Spin conditions in density-matrix bounds: chloronitrene (NCl), (8e, 6o)

The bond length is set to 1.63 Å. H is the Coulomb Hamiltonian of 8 electrons in the 6 natural orbitals of a CASSCF/cc-pVDZ solution, averaged equally over ³A₂ and ¹A₁, with 8 inner orbitals (6 a₁, 1 b₁, 1 b₂) kept full. This finite model is defined by its integrals in double precision, and its lower bounds say nothing about the continuum.

Orbitals (C2v labels; main atomic weights):
1 (b₁), 2 (b₂): π; Cl 3p 88%, N 2p 12%
3 (a₁): σ; Cl 3p 52%, N 2p 46%
4 (b₁), 5 (b₂): π*; N 2p 86%, Cl 3p 13%
6 (a₁): σ*; N 2p 45%, Cl 3p 40%

The determinant Φ with occupations |222110⟩ and unpaired spins up lies at −513.8565 hartree. E is H's lowest triplet eigenvalue, in millihartree (mEh) from there, and −E will be called the correlation energy. How much does each way of imposing the spin tighten the lower bound, and can the bounds order the triplet and the singlet of this H?

Energy bounds are rounded outwards (lower ones down, upper ones up). The gaps and percentages that follow come from the printed numbers.

⟨H⟩ is linear in the one- and two-electron density matrices (the moments), so its minimum under conditions that every state obeys is a lower bound, here certified in interval arithmetic. The minimizing moments are called the optimum. With annihilators a, occupations n = a†a and their total N, ⟨B†B⟩ ≥ 0 for any linear combination B of monomials aa (D), a†a† (Q) or a†a (G). For aaa (T1) or a†aa (T2), the three-electron terms cancel in ⟨B†B + BB†⟩ ≥ 0. T2′ is ⟨B†B + CC†⟩ ≥ 0, where C is of type a†aa and B adds single annihilators to it.

Full CI (28 ³A₂ functions) gives a state Ψ with the leading weights |222110⟩ 0.963, |220112⟩ 0.013, |121211⟩ 0.0074, |211121⟩ 0.0074, |221111⟩ 0.0043, |112220⟩ 0.0016 and occupations 1.989, 1.989, 1.953, 1.011, 1.011, 0.048. Ψ proves E ≤ −45.424 and is numerically exact, so a lower bound's gap to that is its own slack. The lowest singlet (¹A₁, led by |222200⟩ 0.479, |222020⟩ 0.479) is at most 9.849 and the lowest quintet (⁵B₁, led by |212111⟩ 0.947, |211112⟩ 0.029) is at most 324.5.

With only ⟨X(N − 8)⟩ = 0, for X = 1 or a†a, every spin is admitted. ⟨X(S_z − 1)⟩ = 0 admits every S ≥ 1. ⟨S²⟩ = 2 on spin-averaged moments admits mixtures, such as 2/3 singlet and 1/3 quintet (2/3×0 + 1/3×6 = 2). Those trial states give 2/3×9.849 + 1/3×324.5 ≈ 114.7, which is above E, so this mixture does no harm. One can also fix ⟨S²⟩ together with any S_z of the triplet. In the top component, S_z = 1, which is Ψ's and has 5 ↑ and 3 ↓ electrons, ⟨S₋S₊⟩ = 2 − 1×2 = 0, so ⟨XS₊⟩ = 0 as well.

Lower bounds on E, with gaps over the correlation energy:
imposed | moments | DQG | DQG+T1 | DQG+T1+T2′ | seconds | ⟨S²⟩ at DQG
no spin | 120 | −49.80 (9.6%) | −47.90 (5.5%) | −45.757 (0.73%) | 0.2/0.2/0.7 | 1.97
S², averaged | 120 | −49.18 (8.3%) | −47.197 (3.9%) | −45.756 (0.73%) | 0.1/0.3/0.8 | 2.00
S_z = 1 alone | 276 | −46.198 (1.7%) | −46.064 (1.4%) | −45.477 (0.12%) | 0.3/0.5/2.7 | 2.00
S², S_z = 0 | 276 | −48.66 (7.1%) | −46.786 (3.0%) | −45.709 (0.63%) | 0.3/0.6/2.3 | 2.00
S², S_z = 1, S₊ | 276 | −46.188 (1.7%) | −46.055 (1.4%) | −45.474 (0.11%) | 0.3/0.5/2.6 | 2.00

The top component closes 80% of the averaged DQG gap.

Even in the top component, the DQG optimum violates T1, for example on orbitals 1, 2 [π], 3 [σ] and 6 [σ*]. Take B₁ = a₃↓a₂↓a₂↑, B₂ = a₃↓a₁↓a₁↑ and B₃ = a₆↓a₆↑a₃↓ (braces are anticommutators).
rounded mean of | Ψ | DQG
{B₁†, B₁} = n₂↑n₂↓n₃↓ + (1−n₂↑)(1−n₂↓)(1−n₃↓) = 1 − n₂↑ − n₂↓ − n₃↓ + n₂↑n₂↓ + n₂↑n₃↓ + n₂↓n₃↓ | 0.97035 | 0.96923
{B₂†, B₂} = n₁↑n₁↓n₃↓ + (1−n₁↑)(1−n₁↓)(1−n₃↓) | 0.97035 | 0.96923
{B₃†, B₃} = n₃↓n₆↑n₆↓ + (1−n₃↓)(1−n₆↑)(1−n₆↓) | 0.00072 | 0.00048
{B₁†, B₂} = [n₃↓ + (1−n₃↓)]a†₂↑a†₂↓a₁↓a₁↑ = a†₂↑a†₂↓a₁↓a₁↑ | 0.00035 | 0.00037
{B₁†, B₃} = [n₃↓ + (1−n₃↓)]a†₂↑a†₂↓a₆↓a₆↑ = a†₂↑a†₂↓a₆↓a₆↑ | −0.01835 | −0.01897
{B₂†, B₃} = [n₃↓ + (1−n₃↓)]a†₁↑a†₁↓a₆↓a₆↑ = a†₁↑a†₁↓a₆↓a₆↑ | −0.01835 | −0.01897
For B = B₁ + B₂ + 38B₃, the last column gives ⟨B†B + BB†⟩ = 0.96923 + 0.96923 + 1444×0.00048 + 2×0.00037 − 76×0.01897 − 76×0.01897 = −0.25112, against 0.19188 in Ψ. Alone, this 3×3 block gives E ≥ −46.160, closing 3.7% of the gap.

There too, the DQG optimum violates T2, for example on orbitals 1 [π], 4 [π*] and 6 [σ*]. Take B₁ = a†₁↑a₆↓a₄↓ and B₂ = a†₆↑a₄↓a₁↓.
rounded mean of | Ψ | DQG
{B₁†, B₁} = (1−n₁↑)n₄↓n₆↓ + n₁↑(1−n₄↓)(1−n₆↓) = n₁↑ − n₁↑n₄↓ − n₁↑n₆↓ + n₄↓n₆↓ | 0.97108 | 0.96998
{B₂†, B₂} = n₁↓n₄↓(1−n₆↑) + (1−n₁↓)(1−n₄↓)n₆↑ | 0.00036 | 0.00030
{B₁†, B₂} = [n₄↓ + (1−n₄↓)]a†₆↑a†₆↓a₁↓a₁↑ = a†₆↑a†₆↓a₁↓a₁↑ | −0.01835 | −0.01897
In the last column the cross term's size exceeds the Cauchy–Schwarz limit √(0.96998×0.00030) = 0.01706. For B = B₁ + 40B₂, ⟨B†B + BB†⟩ = 0.96998 + 1600×0.00030 − 80×0.01897 = −0.06762, against 0.07908 in Ψ. Alone, this 2×2 block gains next to nothing.

With averaged moments, the DQG optimum violates T1, for example on orbitals 3 [σ] and 6 [σ*]. For B = a₆↑a₃↓a₃↑, {B†, B} = n₃↑n₃↓n₆↑ + (1−n₃↑)(1−n₃↓)(1−n₆↑) = 1 − n₃↑ − n₃↓ − n₆↑ + n₃↑n₃↓ + n₃↑n₆↑ + n₃↓n₆↑ has the mean 0.0007 in the averaged Ψ, but −0.0015 in that optimum.

The singlet is bounded with averaged moments and ⟨S²⟩ = 0. With the top component's bounds and the two trial energies, that encloses its height above the triplet.
conditions | singlet ≥ | at least | at most
DQG | 7.53 | 7.53 − (−45.424) = 52.954 | 9.849 − (−46.188) = 56.037
DQG+T1 | 7.943 | 7.943 − (−45.424) = 53.367 | 9.849 − (−46.055) = 55.904
DQG+T1+T2′ | 9.456 | 9.456 − (−45.424) = 54.880 | 9.849 − (−45.474) = 55.323
DQG proves that the triplet is the lower of the two in these orbitals, and the last rung pins the splitting to a width of 0.443, or 0.80% of the trial energies' difference.